The lowest level of charges 7 and 2 in a plane at R = 0.15, by local energies

In atomic units and in the 2D continuum, one electron has h = −∇²/2 − 7/r₁ − 2/r₂, with the two centres fixed 0.15 apart. Bound its lowest energy E.

Final and intermediate bounds are rounded outwards (lower ones down, upper ones up), with their coefficients and those of P rounded in the safe direction. Gaps come from the printed bounds.

1. The united atom. Giving the centres 7/9 and 2/9 of the kinetic energy makes h an average of two atoms of charge 9, whose lowest level here has n = 1/2: E ≥ −9²/(1/2) = −162.

2. Separation. Put ξ = (r₁ + r₂)/0.15, η = (r₂ − r₁)/0.15, x = (1 − η)/2 and ψ = (ξ + c)^σ·e^(βη − pξ)P(x), with σ = 1.35/(2p) − 1/2. Then hψ/ψ + 2p²/0.15² = (GP/P − f)/(2r₁r₂), where y = 1/(ξ + c),
f = σ[2pc + σ − 2(p(c² − 1) + c(σ − 1/2))y + (σ − 1)(c² − 1)y²] and GP = x(1 − x)(4(p² − β²)P + 4βP′ − P″) + (1 − 2x)((β − 0.75)P − (1/2)P′).
By Barta's inequality, P > 0 and GP ≥ P·max f prove that h is at least −2p²/R², with R the distance between the centres. P comes from the power series, and a polynomial is nonnegative on [0, 1] if its coefficients' running sums are.
At p = 1.16, σ = 1.35/2.32 − 1/2 ≈ 0.081897, and c = 1 gives f ≤ 0.197 + 0.069y ≤ 0.232 for 0 < y ≤ 1/2.
With β = 0.6, P = 1 − 0.77x + 0.64x² has GP − 0.232P = 0.003 − 0.00146x + 0.026472x² + 2.678784x³ − 2.523136x⁴, with running sums 0.003, 0.00154, 0.028012, 2.706796, 0.18366.
So E ≥ −2·1.16²/0.15² = −26912/225 ≥ −119.609.
At p = 1.143, σ = 1.35/2.286 − 1/2 ≈ 0.090551, and c = 1.1 gives f ≤ 0.2359 + 0.0381y − 0.0172y² ≤ 0.2502 for 0 < y ≤ 1/2.1.
With β = 0.7, P = 1 − 0.601x + 0.42x² + 0.04x³ has GP − 0.2502P = 0.0003 + 0.0024162x + 0.000076604x² + 1.708369716x³ − 1.57300248x⁴ − 0.13063184x⁵, with running sums 0.0003, 0.0027162, 0.002792804, 1.71116252, 0.13816004, 0.0075282.
So E ≥ −2·1.143²/0.15² ≥ −116.129.
At p = 1.132, σ = 1.35/2.264 − 1/2 ≈ 0.096290, and c = 1.1 gives f ≤ 0.2491 + 0.0398y − 0.0182y² ≤ 0.2640 for 0 < y ≤ 1/2.1.
With β = 0.6, P = 1 − 0.828x + 0.504x² − 0.103x³ + 0.072x⁴ has GP − 0.2640P = 0.001288x + 0.000391712x² + 0.007389072x³ + 0.286874528x⁴ − 0.0246032x⁵ − 0.265370112x⁶, with running sums 0, 0.001288, 0.001679712, 0.009068784, 0.295943312, 0.271340112, 0.00597.
So E ≥ −2·1.132²/0.15² ≥ −113.905.
At p = 1.1293, σ = 1.35/2.2586 − 1/2 ≈ 0.097715, and c = 1.14 gives f ≤ 0.26115 + 0.02351y − 0.02641y² ≤ 0.26639 for 0 < y ≤ 1/2.14.
With β = 0.6, P = 1 − 0.8328x + 0.4921x² − 0.1115x³ + 0.0626x⁴ + 0.006x⁵ + 0.0083x⁶ has GP − 0.26639P = 0.00001 + 0.000223552x + 0.000321567112x² + 0.000099354604x³ + 0.000899023744x⁴ + 0.000849456436x⁵ + 0.137435856864x⁶ − 0.108609069892x⁷ − 0.030388573868x⁸, with running sums 0.00001, 0.000233552, 0.000555119112, 0.000654473716, 0.00155349746, 0.002402953896, 0.13983881076, 0.031229740868, 0.000841167.
So E ≥ −2·1.1293²/0.15² ≥ −113.362.

3. The reverse inequality. If GP ≤ fP everywhere, ψ is a trial state with energy at most −2p²/0.15². With c = 1.14, p = 1.1255 gives f ≥ 0.265876 + 0.023757y − 0.026901y² ≥ 0.26587.
With β = 0.6, P = 1 − 0.8317x + 0.4817x² − 0.1144x³ + 0.0565x⁴ + 0.0022x⁵ + 0.0053x⁶ + 0.001x⁷ has GP − 0.26587P = −0.00002 + 0.000000079x − 0.0003723107x² − 0.0006513586x³ + 0.0007080489x⁴ − 0.0000104431x⁵ − 0.0032702653x⁶ + 0.0018978331x⁷ − 0.0320961043x⁸ − 0.003627001x⁹, with running sums −0.00002, −0.000019921, −0.0003922317, −0.0010435903, −0.0003355414, −0.0003459845, −0.0036162498, −0.0017184167, −0.033814521, −0.037441522.
So E ≤ −2·1.1255²/0.15² ≤ −112.600.

Result: −113.362 ≤ E ≤ −112.600. Relative to the trial state's total binding, 112.600, the gaps are 43.9% (united atom), 6.2% (P of degree 2), 3.1% (P of degree 3), 1.2% (P of degree 4) and 0.68% (P of degree 6). Numerical separation gives −113.264 (uncertified), 0.098 above the lower bound and 0.664 below the upper. At p = 1.1293, the best functions of ξ and η would have max f ≈ 0.266321 and min GP/P ≈ 0.267313 (uncertified), where the proof has 0.26639 for both.
With the centres' own energy 14/0.15, the total lies between −20.029 and −19.266, at least 77.971 above the separated limit −98.

Second case. One electron has h = −∇²/2 − 7/r₁ − 2/r₂, with the two centres fixed 0.22 apart.

1. The united atom. As in the last case.

2. Separation. Put ξ = (r₁ + r₂)/0.22, η = (r₂ − r₁)/0.22, x = (1 − η)/2 and ψ = (ξ + c)^σ·e^(βη − pξ)P(x), with σ = 1.98/(2p) − 1/2. Then hψ/ψ + 2p²/0.22² = (GP/P − f)/(2r₁r₂), where y = 1/(ξ + c),
f = σ[2pc + σ − 2(p(c² − 1) + c(σ − 1/2))y + (σ − 1)(c² − 1)y²] and GP = x(1 − x)(4(p² − β²)P + 4βP′ − P″) + (1 − 2x)((β − 1.1)P − (1/2)P′).
At p = 1.65, σ = 1.98/3.3 − 1/2 = 0.1, and c = 1 gives f ≤ 0.34 + 0.08y ≤ 0.38 for 0 < y ≤ 1/2.
With β = 1, P = 1 − 0.96x + 0.91x² has GP − 0.38P = 0.0208x + 0.6268x² + 5.7863x³ − 6.2699x⁴, with running sums 0, 0.0208, 0.6476, 6.4339, 0.164.
So E ≥ −2·1.65²/0.22² = −112.5.
At p = 1.622, σ = 1.98/3.244 − 1/2 ≈ 0.11036, and c = 1.1 gives f ≤ 0.4060 + 0.0195y − 0.0206y² ≤ 0.4107 for 0 < y ≤ 1/2.1.
With β = 1.2, P = 1 − 0.622x + 0.383x² + 0.063x³ + 0.177x⁴ has GP − 0.4107P = 0.0003 + 0.0001914x + 0.000846508x² + 0.01057958x³ + 3.73127458x⁴ − 2.890756896x⁵ − 0.843145872x⁶, with running sums 0.0003, 0.0004914, 0.001337908, 0.011917488, 3.743192068, 0.852435172, 0.0092893.
So E ≥ −2·1.622²/0.22² ≥ −108.715.
At p = 1.618, σ = 1.98/3.236 − 1/2 ≈ 0.11187, and c = 1.1 gives f ≤ 0.4108 + 0.0196y − 0.0208y² ≤ 0.4155 for 0 < y ≤ 1/2.1.
With β = 1.2, P = 1 − 0.631x + 0.35x² + 0.016x³ + 0.111x⁴ + 0.092x⁵ has GP − 0.4155P = 0.0009765x − 0.000201176x² + 0.007525776x³ − 0.005126964x⁴ + 2.77318512x⁵ − 2.315922224x⁶ − 0.433476032x⁷, with running sums 0, 0.0009765, 0.000775324, 0.0083011, 0.003174136, 2.776359256, 0.460437032, 0.026961.
So E ≥ −2·1.618²/0.22² ≥ −108.179.
At p = 1.6158, σ = 1.98/3.2316 − 1/2 ≈ 0.11270, and c = 1.1 gives f ≤ 0.41333 + 0.01955y − 0.02099y² ≤ 0.41789 for 0 < y ≤ 1/2.1.
With β = 1.1, P = 1 − 0.8358x + 0.4797x² − 0.0893x³ + 0.086x⁴ + 0.0375x⁵ + 0.0368x⁶ has GP − 0.41789P = 0.00001 + 0.000091022x + 0.000542818552x² + 0.00055790268x³ + 0.00042871936x⁴ + 0.001076844568x⁵ + 1.18418457784x⁶ − 0.975442266992x⁷ − 0.206199179008x⁸, with running sums 0.00001, 0.000101022, 0.000643840552, 0.001201743232, 0.001630462592, 0.00270730716, 1.186891885, 0.211449618008, 0.005250439.
So E ≥ −2·1.6158²/0.22² ≥ −107.885.

3. The reverse inequality. If GP ≤ fP everywhere, ψ is a trial state with energy at most −2p²/0.22². With c = 1.1, p = 1.6118 gives f ≥ 0.418066 + 0.019618y − 0.021247y² ≥ 0.41806.
With β = 1.1, P = 1 − 0.8361x + 0.4621x² − 0.1057x³ + 0.0599x⁴ + 0.0103x⁵ + 0.0105x⁶ + 0.0033x⁷ has GP − 0.41806P = −0.00001 − 0.000103074x − 0.000002704256x² − 0.000347884528x³ − 0.001108547888x⁴ − 0.001601561424x⁵ − 0.001298839216x⁶ − 0.014129278608x⁷ − 0.141611498112x⁸ − 0.018320269968x⁹, with running sums −0.00001, −0.000113074, −0.000115778256, −0.000463662784, −0.001572210672, −0.003173772096, −0.004472611312, −0.01860188992, −0.160213388032, −0.178533658.
So E ≤ −2·1.6118²/0.22² ≤ −107.351.

Result: −107.885 ≤ E ≤ −107.351. Relative to the trial state's total binding, 107.351, the gaps are 50.9% (united atom), 4.8% (P of degree 2), 1.3% (P of degree 4), 0.77% (P of degree 5) and 0.50% (P of degree 6). Numerical separation gives −107.748 (uncertified). At p = 1.6158, the best functions of ξ and η would have max f ≈ 0.417837 and min GP/P ≈ 0.419949 (uncertified), where the proof has 0.41789 for both.
With the centres' own energy 14/0.22, the total lies between −44.249 and −43.714, at least 53.751 above the separated limit −98.